Bound states of a network with seven attractive vertices and three leads

The wires are AC, CD, CF, FH, HI, KM of length 1; AB, FG, HK, IL, JL of length 2; BE, DG, GH, GJ, GM of length 3. Half-infinite leads start at C, F and G. A continuous ψ has the energy ∫ψ′² + Σαψ(vertex)², with α = −2 at D, E, J and L; α = −1 at B, H and K; α = 0 at C, F and G; α = 1 at A, I and M. Count the levels λ = −κ² below the continuum, and bound them.

Bounds on λ and κ are rounded outwards (lower ones down, upper ones up), and for the supersolution κ coth κℓ is rounded down and κ/sinh κℓ up. Percentages and factors come from the printed bounds, and are rounded up.

For given vertex values, named after the vertices, the least energy is approached with ψ linear on the wires and nearly constant on the leads:

5A²/2 − B²/6 + 3C² − 2D²/3 − 5E²/3 + 5F²/2 + 11G²/6 + 11H²/6 + 5I²/2 − 7J²/6 + K²/2 − L² + 7M²/3 − AB − 2AC − 2BE/3 − 2CD − 2CF − 2DG/3 − FG − 2FH − 2GH/3 − 2GJ/3 − 2GM/3 − 2HI − HK − IL − JL − 2KM
= −(5/3)(E + B/5)² − (1/10)(B + 5A)² + 5(A − C/5)² + (14/5)(C − 5D/14 − 5F/14)² − (43/42)(D + 15F/43 + 14G/43)² + (195/86)(F − 11G/65 − 86H/195)² + (5/2)(I − 2H/5 − L/5)² − (7/6)(J + 2G/7 + 3L/7)² + (1/2)(K − H − 2M)² − (31/35)(L − 5G/31 + 7H/31)² + (12061/6045)(G − 3233H/12061 − 2015M/12061)² + (14260/36183)(H − 9854M/3565)² − (29234/10695)M².

With six negative squares, there are exactly six negative levels.

Cutting every wire at its midpoint lowers all levels, and forcing ψ = 0 at a vertex's neighbours raises the lowest. Either way, each attractive vertex is left at the centre of a star, whose κ solves one equation.

vertex | cut star | pinned star
B | κ[tanh(κ) + tanh(3κ/2)] = 1, κ ≤ 0.714 | κ[coth(2κ) + coth(3κ)] = 1, κ ≥ 0.323
D | κ[tanh(κ/2) + tanh(3κ/2)] = 2, κ ≤ 1.304 | κ[coth(κ) + coth(3κ)] = 2, κ ≥ 0.787
E | κ[tanh(3κ/2)] = 2, κ ≤ 2.01 | κ[coth(3κ)] = 2, κ ≥ 1.99
H | κ[2 tanh(κ/2) + tanh(κ) + tanh(3κ/2)] = 1, κ ≤ 0.569 | unbound: Σ1/ℓ = 17/6 ≥ 1
J | κ[tanh(κ) + tanh(3κ/2)] = 2, κ ≤ 1.142 | κ[coth(2κ) + coth(3κ)] = 2, κ ≥ 0.977
K | κ[tanh(κ/2) + tanh(κ)] = 1, κ ≤ 0.888 | unbound: Σ1/ℓ = 3/2 ≥ 1
L | κ[2 tanh(κ)] = 2, κ ≤ 1.2 | κ[2 coth(2κ)] = 2, κ ≥ 0.957

So −4.05 ≤ λ₁ ≤ −3.96.

For given vertex values, the least energy plus κ²∫ψ² is a quadratic form. Its matrix Q has the diagonal α + κ×(leads) + Σκ coth κℓ and the off-diagonals −κ/sinh κℓ. At κ = 2.01, (κ coth κℓ, κ/sinh κℓ) is (2.083, 0.549) for ℓ = 1; (2.011, 0.073) for ℓ = 2; (2.010, 0.010) for ℓ = 3. Rounded down and applied to (1, 1, 1, 1, 20, 1, 1, 1, 1, 1, 1, 1, 1), Q gives

A: 5.094×1 − 0.073×1 − 0.549×1 = 4.472
B: 3.021×1 − 0.073×1 − 0.010×20 = 2.748
C: 8.259×1 − 0.549×(1 + 1 + 1) = 6.612
D: 2.093×1 − 0.549×1 − 0.010×1 = 1.534
E: 0.010×20 − 0.010×1 = 0.19
F: 8.187×1 − 0.549×(1 + 1) − 0.073×1 = 7.016
G: 12.061×1 − 0.010×(1 + 1 + 1 + 1) − 0.073×1 = 11.948
H: 7.187×1 − 0.549×(1 + 1) − 0.010×1 − 0.073×1 = 6.006
I: 5.094×1 − 0.549×1 − 0.073×1 = 4.472
J: 2.021×1 − 0.010×1 − 0.073×1 = 1.938
K: 3.094×1 − 0.073×1 − 0.549×1 = 2.472
L: 2.022×1 − 0.073×(1 + 1) = 1.876
M: 5.093×1 − 0.010×1 − 0.549×1 = 4.534

Such a positive vector with no negative row (a supersolution) makes Q positive semidefinite, so λ₁ ≥ −4.0401. In general Q has one negative pivot for each level below −κ². Take the pivots from A to M.

At κ = 2.001 they are 5.08, 3.00, 8.17, 2.04, 0.00099, 8.12, 12.0, 7.12, 5.04, 2.00, 3.08, 2.00, 4.98, and at 2 the negative one is E's −8.2×10⁻⁶, so −4.0041 ≤ λ₁ ≤ −4.0000.
At κ = 1.107 they are 3.51, 1.23, 5.05, 0.355, −0.895, 4.81, 6.65, 3.86, 3.34, 0.243, 1.50, 0.0025, 3.03, and at 1.106 the negative ones are E's −0.90 and L's −0.0019, so −1.2255 ≤ λ₂ ≤ −1.2232.
At κ = 0.912 they are 3.22, 0.852, 4.46, 0.011, −1.10, 1.65, 1.67, 2.05, 2.85, −0.132, 1.17, 0.599, 2.50, and at 0.911 the negative ones are E's −1.1, G's −0.85 and J's −0.12, so −0.8318 ≤ λ₃ ≤ −0.8299.
At κ = 0.784 they are 3.05, 0.615, 4.09, −0.205, −1.24, 4.03, 4.93, 2.84, 2.76, −0.351, 1.01, 0.0012, 2.13, and at 0.783 the negative ones are D's −0.21, E's −1.2, J's −0.35 and L's −0.0016, so −0.6147 ≤ λ₄ ≤ −0.6130.
At κ = 0.36 they are 2.63, −0.043, 3.81, −0.755, 0.021, 1.20, 2.11, 1.31, 1.89, −0.999, 0.403, −0.756, 0.184, and at 0.359 the negative ones are B's −0.044, D's −0.76, E's −0.013, J's −0.99 and L's −0.72, so −0.12960 ≤ λ₅ ≤ −0.12888.
At κ = 0.303 they are 2.59, −0.105, 3.32, −0.841, −0.821, 2.74, 2.60, 1.62, 1.99, −1.05, 0.412, −0.784, 0.0041, and at 0.302 the negative ones are B's −0.11, D's −0.84, E's −0.83, J's −1.1, L's −0.79 and M's −0.0035, so −0.09181 ≤ λ₆ ≤ −0.09120.

Against those upper bounds, κ² of the deepest cut stars overstates the binding energies by at most 1.1%, 40%, 74%, a factor of 2.2, a factor of 6.2 and a factor of 5.6, and the supersolution, with κ set just above the numerical ground state's, overstates the first by at most 1.1%.